Lehmann's bounds on two ¹Σg⁺ levels of Li₂H₂⁶⁺ (line with spacings R, 3R/2 and R, R = 1.25 bohr)

Two electrons move in the continuum around fixed nuclei: H(1), Li(1), Li(2) and H(2) lie on a line in that order, with spacings R, 3R/2 and R, where R = 1.25. In atomic units Ĥ = h₁ + h₂ + 1/r₁₂, with h = −∇²/2 − 1/r_H(1) − 3/r_Li(1) − 3/r_Li(2) − 1/r_H(2). Energies omit the nuclear repulsion, 2·3/1.25 + 9/1.875 + 2·3/3.125 + 1/4.375 ≈ 11.749. The point group is D∞h, of whose rotations about the z axis only multiples of 45° are used to sort the states. In the sector ¹Σg⁺ (totally symmetric), the levels are E₀ ≤ E₁ ≤ …, with each multiplet counted once. Enclose the lowest few together.

Energy bounds are rounded outwards (lower ones and ρ down, upper ones up), and certified gaps are rounded up. The height above E₀ and its percentage come from the printed bounds.

The states of h below −1.72 are counted by the eigenvalues above 1 of its Birman–Schwinger kernel. Expanding that in 2024 Sturmians, with a bound on the rest, shows that eigenvalue number 24 is at most 0.957, so there are only 23: 5×σg + 4×σu + 3×πu + 2×πg + δg + δu. Gaussian orbitals |i⟩ approximate those, and 2×σg + πu + σu + πg more allow for correlation. Bounds on their residuals prove h ≥ Σ eᵢ|i⟩⟨i| − 1.72(1 − P), where P projects on all 30. These are the main ones used below, with their radius about the centre of charge, their mean inverse distance from each kind of centre (which shows where they sit) and their e:

orbital | √⟨r²⟩ | ⟨1/r_H(1)⟩ | ⟨1/r_Li(1)⟩ | e
1σg | 1.06 | 0.55 | 1.73 | −7.334
1σu | 1.11 | 0.57 | 1.82 | −7.111
2σg | 1.55 | 0.67 | 0.84 | −3.950
2σu | 2.2 | 0.85 | 0.69 | −3.488
3σg | 2.0 | 0.55 | 0.78 | −3.344
4σg | 2.4 | 0.55 | 0.58 | −2.384
3σu | 2.2 | 0.51 | 0.57 | −2.318

Without repulsion a configuration has its bare energy, the sum of its e. A state with an electron outside P is only known to lie above −7.334 − 1.72 = −9.054, a ceiling on every bound from these orbitals. Bazley's projection restores part of the repulsion: by Cauchy–Schwarz, 1/r₁₂ is at least the operator that is (Q r₁₂ Q)⁻¹ on a set Q of configurations and 0 elsewhere, so that replacement lowers every level.

Alone in Q, a configuration is lifted by 1/⟨r₁₂⟩, which is less than its true ⟨1/r₁₂⟩, while the others stay at their bare energies. The lowest few are:

sector | configuration | bare | ⟨r₁₂⟩ | bare + 1/⟨r₁₂⟩ | ⟨1/r₁₂⟩
¹Σg⁺ | (1σg)² | −7.334 − 7.334 = −14.668 | 1.320 | −13.91 | 1.19
¹Σg⁺ | (1σu)² | −7.111 − 7.111 = −14.222 | 1.366 | −13.49 | 1.24
¹Σg⁺ | 1σg 2σg | −7.334 − 3.950 = −11.284 | 1.635 | −10.67 | 0.894
¹Σg⁺ | 1σg 3σg | −7.334 − 3.344 = −10.678 | 2.040 | −10.19 | 0.714
¹Σg⁺ | 1σu 2σu | −7.111 − 3.488 = −10.599 | 2.207 | −10.15 | 0.683
¹Σg⁺ | 1σg 4σg | −7.334 − 2.384 = −9.718 | 2.363 | −9.29 | 0.593
¹Σg⁺ | 1σu 3σu | −7.111 − 2.318 = −9.429 | 2.315 | −9.00 | 0.560

That projection supplies a ρ ≤ Eₙ. Take the lowest n Ritz functions ψ of K correlated Gaussians, with upper bounds λ and residuals r = (Ĥ − λ)ψ. If their matrix of (Ĥ − x)(Ĥ − ρ) has k negative eigenvalues, then at least k levels lie between x and ρ, so Eₙ₋ₖ > x. That is Lehmann's bound. Even with half its kinetic energy, h is certified to stay above −14. So with T the electrons' kinetic energy and any s > 0, Ĥ + c ≥ (T + s)/2 for c = 28 + s/2. Dividing the product by Ĥ + c gives a weighted bound, in which (ρ + c)μ takes the place of ‖r‖² when x is near λ, for a certified μ ≥ 2⟨r|(T + s)⁻¹|r⟩. For comparison, "one by one" estimates the gap from applying that to single functions from the top down, each taking as its ρ the better of the result for the level above and Bazley's bound on it.

¹Σg⁺ has 7·8/2 (σg⊗σg) + 5·6/2 (σu⊗σu) + 4·5/2 (πu⊗πu) + 3·4/2 (πg⊗πg) + 1·2/2 (δg⊗δg) + 1·2/2 (δu⊗δu) = 61 configurations. With Q made from the lowest orbitals:

orbitals | size of Q | E₀ ≥ | E₁ ≥ | E₂ ≥
1 | 1 | −14.222 | −13.911 | −11.284
2 | 2 | −13.982 | −13.020 | −11.284
3 | 4 | −13.971 | −13.005 | −10.678
5 | 5 | −13.970 | −13.002 | −10.678
7 | 10 | −13.968 | −12.951 | −10.635
12 | 16 | −13.965 | −12.941 | −10.612
23 | 36 | −13.963 | −12.923 | −10.603
26 | 46 | −13.960 | −12.905 | −10.594
30 | 61 | −13.958 | −12.849 | −10.593

Take n = 2, ρ = −10.593, s = 5 and c = 30.5. In brackets is each Ritz value's gap to its weighted lower bound, with both rounded outwards:

K | λ₀ | λ₁ | seconds
8 | −13.919 (0.366) | −12.574 (1.404) | 0.4
16 | −13.934 (0.133) | −12.655 (0.262) | 0.9
32 | −13.943 (0.022) | −12.666 (0.051) | 2.1
64 | −13.9447 (0.0026) | −12.6685 (0.0059) | 6.3
128 | −13.94489 (0.00020) | −12.66878 (0.00049) | 22
256 | −13.944903 (0.000022) | −12.668801 (0.000053) | 85

At K = 256, the certified gaps compare with the estimates from the matrix's diagonal alone:

level | ‖r‖²/(ρ − λ) | unweighted gap | μ(ρ + c)/(ρ − λ) | weighted gap | one by one
E₀ | 0.480/3.351903 ≈ 0.14 | 0.15 | 3.56×10⁻⁶·19.907/3.351903 ≈ 2.1×10⁻⁵ | 0.000022 | 5.0×10⁻⁵
E₁ | 0.463/2.075801 ≈ 0.22 | 0.23 | 5.44×10⁻⁶·19.907/2.075801 ≈ 5.2×10⁻⁵ | 0.000053 | 5.2×10⁻⁵

level | leading configurations (uncertified) | best enclosure | height above E₀
E₀ | (1σg)² 67%, (1σu)² 32% | [−13.944925, −13.944903] | —
E₁ | (1σu)² 65%, (1σg)² 31% | [−12.668854, −12.668801] | [1.276049, 1.276124] (±0.0029%)